The order of the low levels of H₅³⁺ (square pyramid, R = 3 bohr)

Two electrons move in the continuum around fixed nuclei: H(1) is the apex of a square pyramid with every edge R, and H(2), H(3), H(4) and H(5) go round its base, where R = 3. In atomic units Ĥ = h₁ + h₂ + 1/r₁₂, with h = −∇²/2 − 1/r_H(1) − 1/r_H(2) − 1/r_H(3) − 1/r_H(4) − 1/r_H(5). Energies omit the nuclear repulsion, 8·1/3 + 2·1/4.243 ≈ 3.138. The point group is C4v, with H(1) at (0, 0, 1.70) and H(2) at (2.12, 0, −0.42) and the others placed by symmetry. Levels are numbered 1¹A₁, 2¹A₁, … in each sector. How much of their order can be proved?

Bounds are rounded outwards (lower ones down, upper ones up). Gaps come from the printed numbers.

The states of h below −0.6 are counted by the eigenvalues above 1 of its Birman–Schwinger kernel. Expanding that in 1425 Sturmians, with a bound on the rest, shows that eigenvalue number 27 is at most 0.965, so there are only 26: 8×a₁ + 6×e + 3×b₁ + 3×b₂. Gaussian orbitals |i⟩ approximate those, and 2×a₁ + e more allow for correlation. Bounds on their residuals prove h ≥ Σ eᵢ|i⟩⟨i| − 0.6(1 − P), where P projects on all 30. These are the main ones used below, with their radius about the centre of charge, their mean inverse distance from each kind of centre (which shows where they sit) and their e:

orbital | √⟨r²⟩ | ⟨1/r_H(1)⟩ | ⟨1/r_H(2)⟩ | e
1a₁ | 1.93 | 0.62 | 0.46 | −2.0481
1e | 2.39 | 0.36 | 0.51 | −1.7030
2a₁ | 2.29 | 0.89 | 0.39 | −1.6348
1b₁ | 2.64 | 0.33 | 0.54 | −1.4565
3a₁ | 3.0 | 0.36 | 0.37 | −1.1735
1b₂ | 3.2 | 0.31 | 0.35 | −1.0897
4a₁ | 3.3 | 0.39 | 0.32 | −1.0726

Without repulsion a configuration has its bare energy, the sum of its e. A state with an electron outside P is only known to lie above −2.0481 − 0.6 = −2.6481, a ceiling on every bound from these orbitals. Bazley's projection restores part of the repulsion: by Cauchy–Schwarz, 1/r₁₂ is at least the operator that is (Q r₁₂ Q)⁻¹ on a set Q of configurations and 0 elsewhere, so that replacement lowers every level. Here Q holds all 900 products, and the true Ĥ in the same space gives upper bounds (43 s). Each gap is relative to the level's distance below the one-electron ion at −2.048.

level | leading configuration (uncertified) | its bare energy | lower | upper | gap
1¹A₁ | (1a₁)² 93% | −2.0481 − 2.0481 = −4.0962 | −3.663 | −3.650 | 0.81%
1³E | 1a₁ 1e 98% | −2.0481 − 1.7030 = −3.7511 | −3.434 | −3.426 | 0.58%
1³A₁ | 1a₁ 2a₁ 98% | −2.0481 − 1.6348 = −3.6829 | −3.343 | −3.334 | 0.70%
1¹E | 1a₁ 1e 91% | −2.0481 − 1.7030 = −3.7511 | −3.318 | −3.294 | 1.9%
2¹A₁ | 1a₁ 2a₁ 77% | −2.0481 − 1.6348 = −3.6829 | −3.237 | −3.213 | 2.1%
1¹B₁ | 1a₁ 1b₁ 65% | −2.0481 − 1.4565 = −3.5046 | −3.206 | −3.198 | 0.70%
1³B₁ | 1a₁ 1b₁ 98% | −2.0481 − 1.4565 = −3.5046 | −3.173 | −3.159 | 1.3%
1¹B₂ | (1e)² 92% | −1.7030 − 1.7030 = −3.4060 | −3.082 | −3.070 | 1.2%
1³A₂ | (1e)² 98% | −1.7030 − 1.7030 = −3.4060 | −3.081 | −3.069 | 1.2%
2³E | 1e 2a₁ 97% | −1.7030 − 1.6348 = −3.3378 | −3.022 | −3.011 | 1.1%
3¹A₁ | (1e)² 62% | −1.7030 − 1.7030 = −3.4060 | −2.998 | −2.969 | 3.1%
2¹E | 1e 2a₁ 82% | −1.7030 − 1.6348 = −3.3378 | −2.997 | −2.983 | 1.5%
2¹B₁ | (1e)² 45% | −1.7030 − 1.7030 = −3.4060 | −2.952 | −2.917 | 4.0%
2³A₁ | 1a₁ 3a₁ 95% | −2.0481 − 1.1735 = −3.2216 | −2.912 | −2.901 | 1.3%
3³E | 1e 1b₁ 95% | −1.7030 − 1.4565 = −3.1595 | −2.881 | −2.869 | 1.5%
4¹A₁ | 1a₁ 3a₁ 45% | −2.0481 − 1.1735 = −3.2216 | −2.873 | −2.856 | 2.1%
5¹A₁ | 1a₁ 4a₁ 38% | −2.0481 − 1.0726 = −3.1207 | −2.846 | −2.813 | 4.3%
1³B₂ | 1a₁ 1b₂ 95% | −2.0481 − 1.0897 = −3.1378 | −2.841 | −2.828 | 1.7%
3³A₁ | 1a₁ 4a₁ 94% | −2.0481 − 1.0726 = −3.1207 | −2.831 | −2.822 | 1.2%

The same calculation puts every other level at −2.811 or above, so exactly 8·1 + 2·2 + 6·3 + 3·6 = 48 states lie lower, counting each level's spin and spatial degeneracy. The proved order is 1¹A₁ < 1³E < 1³A₁ < 1¹E < 2¹A₁ < 1¹B₁ < 1³B₁ < {1¹B₂, 1³A₂} < 2³E < {3¹A₁, 2¹E} < 2¹B₁ < 2³A₁ < {3³E, 4¹A₁} < {5¹A₁, 1³B₂, 3³A₁}, with overlapping enclosures in braces. Repulsion puts 2³E below 3¹A₁, although 1e 2a₁ starts 0.0682 above (1e)².

Separate Temple–Lehmann bounds with correlated Gaussians narrow 1¹A₁ to [−3.6532839, −3.6532351], 1³E to [−3.427970, −3.427796], 1³A₁ to [−3.3357691, −3.3356795] and 2¹A₁ to [−3.22068, −3.21982].

Where one configuration makes up at least half of both a triplet and a singlet of the same symmetry, the best of these enclosures test Hund's rule. The means are those of the pure configuration in each spin:

configuration | levels | ⟨r₁₂⟩ | ⟨1/r₁₂⟩ | singlet − triplet | lower level
1a₁ 1e | 1³E, 1¹E | 3.32, 2.44 | 0.338, 0.528 | [0.109796, 0.133970] | triplet
1a₁ 2a₁ | 1³A₁, 2¹A₁ | 3.10, 2.35 | 0.361, 0.579 | [0.1149995, 0.1159491] | triplet
1a₁ 1b₁ | 1³B₁, 1¹B₁ | 3.15, 3.02 | 0.356, 0.449 | [−0.047, −0.025] | singlet
1e 2a₁ | 2³E, 2¹E | 3.33, 3.02 | 0.338, 0.416 | [0.014, 0.039] | triplet